A moment hierarchy for spins 2 on an icosahedron

All 12 sites have spin s = 2. H = Σ J Sᵢ·Sⱼ over 30 bonds:
J = 1 on the path 1–2–…–12, 1–3, 1–6, 1–10, 1–12, 2–4, 2–9, 2–10, 3–5, 3–6, 4–8, 4–9, 5–7, 5–8, 6–12, 7–11, 7–12, 8–11, 9–11, 10–12
It has 2.4×10⁸ states and 120 site symmetries. Enclose its ground-state energy E₀.

Bounds are rounded outwards (lower ones down, upper ones up), and μ is rounded up. Gaps and percentages come from the printed bounds.

Luttinger–Tisza. The matrix J has det(x − J) = (x + 1)⁵(x − 5)(x² − 5)³. Its lowest eigenvalue is about −2.2361 (3-fold), so J + μ ⪰ 0 for μ = 2.237. Then H + ½Σ μSᵢ² is a sum of squares, and E₀ ≥ −½Σ μ s(s+1) = −½(12×2.237×6) ≥ −80.532. With s² instead, unentangled states have ⟨H⟩ ≥ −53.688.

Or split H into solvable pieces and their symmetry images, and add up the minima. S(A) sums the spins on the sites A:
  0.25 S(1,2,3)² ≥ 0 [20 images]
Pairs in several pieces get their full J: 2×0.5 = 1 on 1–2 (and pairs equivalent by symmetry). Subtract the squares' s(s+1) terms, 15×6 = 90. So E₀ ≥ −90.

From above, couple spins of sizes a and b to c (a ⊗ b → c), step by step. In a coupled state Sᵢ acts as gᵢS(A) (projection theorem), with g = 1 at first. Joining A to B adds the energy K times the product S(A)·S(B), where K = Σ J gᵢgⱼ over the bonds between them:
  Align S(2,6) to 4: g = 1/2.
  Align S(5,9) to 4: g = 1/2.
  Align S(7,10) to 4: g = 1/2.
  S(7,10) with S₁₁, 4 ⊗ 2 → 2: product (6 − 20 − 6)/2 = −10, K = 2×1×(1/2) = 1, energy −10; g scales by (20 − 10)/6 = 5/3 and −2/3.
  S(5,9) with S₈, 4 ⊗ 2 → 2: product (6 − 20 − 6)/2 = −10, K = 2×1×(1/2) = 1, energy −10; g scales by (20 − 10)/6 = 5/3 and −2/3.
  S₁ with S(7,10,11), 2 ⊗ 2 → 4: product (20 − 6 − 6)/2 = 4, K = 1×(5/6) = 5/6, energy 10/3; g scales by 1/2 and 1/2.
  S₃ with S(5,8,9), 2 ⊗ 2 → 4: product (20 − 6 − 6)/2 = 4, K = 1×(5/6) = 5/6, energy 10/3; g scales by 1/2 and 1/2.
  S(3,5,8,9) with S₄, 4 ⊗ 2 → 2: product (6 − 20 − 6)/2 = −10, K = 1×(1/2) + 2×1×(5/12) + 1×(−1/3) = 1, energy −10; g scales by (20 − 10)/6 = 5/3 and −2/3.
  S(1,7,10,11) with S₁₂, 4 ⊗ 2 → 2: product (6 − 20 − 6)/2 = −10, K = 1×(1/2) + 2×1×(5/12) + 1×(−1/3) = 1, energy −10; g scales by (20 − 10)/6 = 5/3 and −2/3.
  S(1,7,10,11,12) with S(2,6), 2 ⊗ 4 → 2: product (6 − 6 − 20)/2 = −10, K = 2×1×(1/2)×(5/6) + 2×1×(1/2)×(25/36) + 1×(−2/3)×(1/2) = 43/36, energy −215/18; g scales by (6 − 10)/6 = −2/3 and 5/3.
  S(1,2,6,7,10,11,12) with S(3,4,5,8,9), 2 ⊗ 2 → 0: product (0 − 6 − 6)/2 = −6, K = 290/243, energy −580/81.
So E₀ ≤ −4×10 + 2×10/3 − 215/18 − 580/81 = −8495/162, with S = 0.

Matrix-product states of spin 0 keeping 10, 30, 100 and 300 multiplets (11 s) certify E₀ ≤ −57.501, −62.346, −63.557 and −63.706. From below, minimize ⟨H⟩ over moments that obey ⟨O†O⟩ ≥ 0 for O in a growing span of operators, and two commutator conditions that any ground state meets. Quadratics are Sᵢ·Sⱼ, Sᵢ×Sⱼ and the symmetric traceless tensors SᵢᵃSⱼᵇ (also with i = j). Gaps are relative to the best trial energy, −63.706:
  the identity and the 12 spins, which is Luttinger–Tisza with the best μ (3 moments, <0.1 s): E₀ ≥ −80.499, gap 26%
  + quadratics on the 30 bonds (27 moments, <0.1 s): E₀ ≥ −66.925, gap 5.1%
  + quadratics on 60 pairs within distance 2 (39 moments, <0.1 s): E₀ ≥ −66.303, gap 4.1%
  + quadratics on all 66 pairs (39 moments, <0.1 s): E₀ ≥ −66.300, gap 4.1%
  + ⟨[H, Sᵢ·Sⱼ×Sₖ]⟩ = 0 (39 moments, <0.1 s): E₀ ≥ −66.296, gap 4.1%
  + ⟨[O†, [H, O]]⟩ ≥ 0 (39 moments, 0.2 s): E₀ ≥ −65.827, gap 3.3%
  + Sᵢ(Sⱼ·Sₖ) and Sᵢ·Sⱼ×Sₖ on connected sites (320 moments, 0.8 s): E₀ ≥ −64.774, gap 1.7%
So −5.3979 ≤ E₀/12 ≤ −5.3088. Entanglement gains at least −53.688 + 63.706 = 10.018, and the enclosure's width, 1.068, is 11% of that.

The quadratics gain 14.199 in reaching −66.300. That bound falls to −67.919 (11% of the gain lost) without Sᵢ·Sⱼ, falls to −77.606 (80% of the gain lost) without Sᵢ×Sⱼ and falls to −66.303 (under 1% of the gain lost) without the tensors.

Uncertified mean ⟨Sᵢ·Sⱼ⟩ in the last relaxation (trial state in brackets):
  distance 1: −2.16 (−2.12) on 30 pairs like 1–2
  distance 2: 1.72 (1.66) on 30 pairs like 1–4
  distance 3: −3.82 (−3.69) on 6 pairs like 1–8
The pieces' gap of 41% arises as the trial state's unrounded correlations give 0.25 S(1,2,3)² ≈ 1.3 against 0.

With ⟨H⟩ at most the trial energy, quadratics and commutators certify that in any ground state ⟨Sᵢ·Sⱼ⟩, averaged over the 30 pairs like 1–4, is in [1.54, 1.86], out of [−6, 4]. Likewise S(S+1) ≤ 7.1, so the total spin is at most 2.